Moment hierarchy for the spin-1/2 XY model in a field on a bond-depleted simple cubic lattice, J = (1, 1, 0.2, 0.6), h = 1.5

Spins 1/2 with Pauli matrices X, Y, Z sit on an infinite simple cubic lattice with 1/4 of its bonds removed. Its 3D cell has four sites (A1, A2, B1, B2), and A1(1,0,0) is A1 shifted by (1,0,0) cells. Each cell's nine bonds form four symmetry classes:
class 1, J₁ = 1: A1–A1(1,0,0), A2–A2(1,0,0) (making chains)
class 2, J₂ = 1: B1–B2, B1–B2(0,1,0) (making chains)
class 3, J₃ = 0.2: A1–A2 (making dimers)
class 4, J₄ = 0.6: A1–B1, A1–B2(0,0,−1), A2–B1(0,−1,−1), A2–B2 (making chains)
H = Σ J (XᵢXⱼ + YᵢYⱼ) − h Σ Zᵢ counts each bond once, with h = 1.5. Bound the ground-state energy per site, e.

Bounds and proved ranges are rounded outwards (lower ends down, upper ends up), and a tiny safety margin can shift even round values. Gaps and percentages come from the printed numbers.

Let t₁, t₂, t₃, t₄ be the means of ⟨XX + YY⟩ over each class and m(A), m(B) those of ⟨Z⟩ over each letter's sites. Then e = 0.5 t₁ + 0.5 t₂ + 0.05 t₃ + 0.6 t₄ − 0.75 m(A) − 0.75 m(B). Averaged over spin rotations about z, a bond has ⟨XX⟩ = ⟨YY⟩ = t/2. Squares give a first bound. Products are symmetrized, so that anticommuting strings cancel, and a string outside H is bounded by ±1.
Call A1 site 0 and A1(1,0,0), A1(−1,0,0), A2, B1, B2(0,0,−1) sites 1 to 5, with T₁ = X₀X₁+X₀X₂+Y₀Y₁+Y₀Y₂, T₂ = X₀X₃+Y₀Y₃, T₃ = X₀X₄+X₀X₅+Y₀Y₄+Y₀Y₅ and T₄ = Z₀. For V = −2.03 − 0.33 T₁ − 0.07 T₂ − 0.19 T₃ + T₄,
  0 ≤ V² = 4.1209 + 1.3398 T₁ + 0.2842 T₂ + 0.7714 T₃ − 4.06 T₄ + 0.1089 T₁² + 0.0462 T₁T₂ + 0.1254 T₁T₃ − 0.66 T₁T₄ + 0.0049 T₂² + 0.0266 T₂T₃ − 0.14 T₂T₄ + 0.0361 T₃² − 0.38 T₃T₄ + T₄².
On average T₁ = 2t₁, T₂ = t₃, T₃ = 2t₄, T₄ = m(A), T₁² ≤ 12, T₁T₂ ≤ 4, T₁T₃ ≤ 8, T₁T₄ = 0, T₂² ≤ 4, T₂T₃ ≤ 4, T₂T₄ = 0, T₃² ≤ 12, T₃T₄ = 0 and T₄² = 1, so 2.6796 t₁ + 0.2842 t₃ + 1.5428 t₄ − 4.06 m(A) ≥ −8.1749.
Call B1 site 0 and B2, B2(0,1,0), A1, A2(0,1,1) sites 1 to 4, with T₁ = X₀X₁+X₀X₂+Y₀Y₁+Y₀Y₂, T₂ = X₀X₃+X₀X₄+Y₀Y₃+Y₀Y₄ and T₃ = Z₀. For V = −1.99 − 0.33 T₁ − 0.21 T₂ + T₃,
  0 ≤ V² = 3.9601 + 1.3134 T₁ + 0.8358 T₂ − 3.98 T₃ + 0.1089 T₁² + 0.1386 T₁T₂ − 0.66 T₁T₃ + 0.0441 T₂² − 0.42 T₂T₃ + T₃².
On average T₁ = 2t₂, T₂ = 2t₄, T₃ = m(B), T₁² ≤ 12, T₁T₂ ≤ 8, T₁T₃ = 0, T₂² ≤ 12, T₂T₃ = 0 and T₃² = 1, so 2.6268 t₂ + 1.6716 t₄ − 3.98 m(B) ≥ −7.9049.
Multiplying by 0.1847 and 0.1884 and adding gives e ≥ −2.99919 + R, with the remainder R = 0.00508 t₁ + 0.00512 t₂ − 0.0025 t₃ + 0.00012 t₄ − 0.00012 m(A) − 0.00017 m(B) (rounded away from zero). Since t₁ ≥ −2, t₂ ≥ −2, t₃ ≤ 2, t₄ ≥ −2, m(A) ≤ 1 and m(B) ≤ 1, R ≥ −0.02593. So e ≥ −3.0252.

Any state bounds e from above. These repeat a unit along the given cell vectors, perhaps with commuting or disjoint gates on top, so that interval arithmetic can evaluate them on the infinite lattice.
optimized unit | repeated by | e ≤
eight unentangled spins | (2,0,0) (1,0,−1) (0,1,0) | −1.9911
eight spins with 18 commuting gates exp(−iθSᶻSᶻ), one a bond, in local axes | (2,0,0) (1,0,−1) (0,1,0) | −2.0756
one 16-site cluster | (2,1,0) (1,0,1) (1,−1,−1) | −2.0491
one 16-site cluster joined by four 4-site gates | (3,0,−1) (1,0,1) (0,1,0) | −2.0773

The matrix ⟨P†Q⟩ over any list of operators is positive semidefinite in every state. A ground state averaged over symmetries keeps its energy, so entries can be equated under translations and 8 point operations, and many vanish or coincide by spin symmetries and time reversal. Optimizing over the remaining entries, or moments, is a semidefinite program, whose dual certificate is verified in interval arithmetic. Lists are centred on A1 and B1, with 1 included, and reach is the sum of an operator's sites' distances from the centre, in bonds. For example, with A1, A1(1,0,0), A2, B1 as sites 0 to 3, the matrix's real part includes
P \ Q | X₀ | X₁ | X₂ | iZ₀Y₂ | iZ₀Y₃
X₀ | 1 | (1/2)t₁ | (1/2)t₃ | (1/2)t₃ | (1/2)t₄
X₁ | (1/2)t₁ | 1 | ⟨X₁X₂⟩ | 0 | 0
X₂ | (1/2)t₃ | ⟨X₁X₂⟩ | 1 | −⟨Z₀Z₂⟩ | 0
iZ₀Y₂ | (1/2)t₃ | 0 | −⟨Z₀Z₂⟩ | 1 | ⟨Y₂Y₃⟩
iZ₀Y₃ | (1/2)t₄ | 0 | 0 | ⟨Y₂Y₃⟩ | 1

rung | operators added (how many at each centre) | moments | e ≥ | relative gap to −2.0773 | seconds
1 | X, Y, Z to reach 1 (18+15); H's own bond strings to reach 1 (10+8) | 40 | −2.5035 | 21% | <0.1
2 | X, Y, Z to reach 2 (60+51) | 157 | −2.4915 | 20% | <0.1
3 | other Pauli strings on bonds to reach 1 (35+28) | 268 | −2.2185 | 6.8% | <0.1
4 | products of spins two steps apart to reach 2 (216+162) | 1288 | −2.1481 | 3.4% | 0.9
5 | X, Y, Z to reach 3 (153+141); three-spin products to reach 2 (270+162) | 4320 | −2.1284 | 2.5% | 17
Three-spin products live on connected triples.

Starting from rung 4's −2.1481, each group of operators is either dropped or extended by one shell, and the extensions' gains were used to choose rung 5:
operators | e ≥ if dropped | next reach (how many) | moments | e ≥ if extended
X, Y, Z | −2.1651 | 3 (153+141) | 2539 | −2.1381
H's own bond strings | −2.1537 | 3 (46+36) | 1869 | −2.1449
other Pauli strings on bonds | −2.1668 | 3 (161+126) | 2875 | −2.1421
products of spins two steps apart | −2.2185 | not run | – | –
three-spin products | absent | 2 (270+162) | 1364 | −2.1415
Dropping products of spins two steps apart costs most, 0.0704 or 99% of that rung's gap. Of the extensions that were run, that of X, Y, Z gains most, 0.01 or 14% of that rung's gap. Adding other Pauli strings on bonds gained 0.273 at first, but only 0.0187 of that is lost by dropping them now.

Rung 5 raises the −3.0252 worked out above to −2.1284, with a separate certificate that isn't printed. So −2.1284 ≤ e ≤ −2.0773, which is 0.0862 to 0.1373 below the unentangled state's −1.9911. Diagonalizing 16 sites with periods (2,1,0) (1,0,1) (1,−1,−1) gives an uncertified −2.1444, which the lower bound rules out for the infinite lattice. Minimizing and maximizing a mean under rung 4 and e ≤ −2.0773 bounds it too.
symmetry-averaged mean | rung 5, uncertified | best trial state | proved range
t₁ | −0.995 | −0.948 | −1.254 to −0.635
t₂ | −0.991 | −0.929 | −1.259 to −0.611
t₃ | −0.818 | −0.817 | not run
t₄ | −0.886 | −0.838 | not run
m(A) | 0.368 | 0.387 | not run
m(B) | 0.382 | 0.406 | 0.094 to 0.657
XX on A1–B2 (2 steps) | 0.406 | not run | 0.244 to 0.521
XX on A1–A2(1,0,0) (2 steps) | 0.399 | not run | 0.073 to 0.548
XX on A1–A2(0,1,0) (3 steps) | −0.408 | not run | −0.740 to 0.163
XX on A1–B2(1,0,0) (3 steps) | −0.397 | not run | not run
XX on A1–A2(1,1,0) (4 steps) | 0.424 | not run | not run

At other values of h, rung 4 and a state with commuting gates, its repeating unit and angles chosen afresh for each row, give these bounds, beside some of the rung's uncertified means:
h | e ≥ | e ≤ | relative gap | m(A) | m(B) | XX on A1–B2
0 | −1.8818 | −1.7857 | 5.4% | 0.00 | 0.00 | 0.46
0.5 | −1.9115 | −1.8172 | 5.2% | 0.12 | 0.12 | 0.45
1 | −1.9992 | −1.9129 | 4.5% | 0.23 | 0.24 | 0.44
2 | −2.3663 | −2.3099 | 2.4% | 0.50 | 0.52 | 0.37
2.5 | −2.6605 | −2.6217 | 1.5% | 0.66 | 0.68 | 0.28
3.5 | −3.5001 | −3.4999 | 0.0057% | 1.00 | 1.00 | 0.00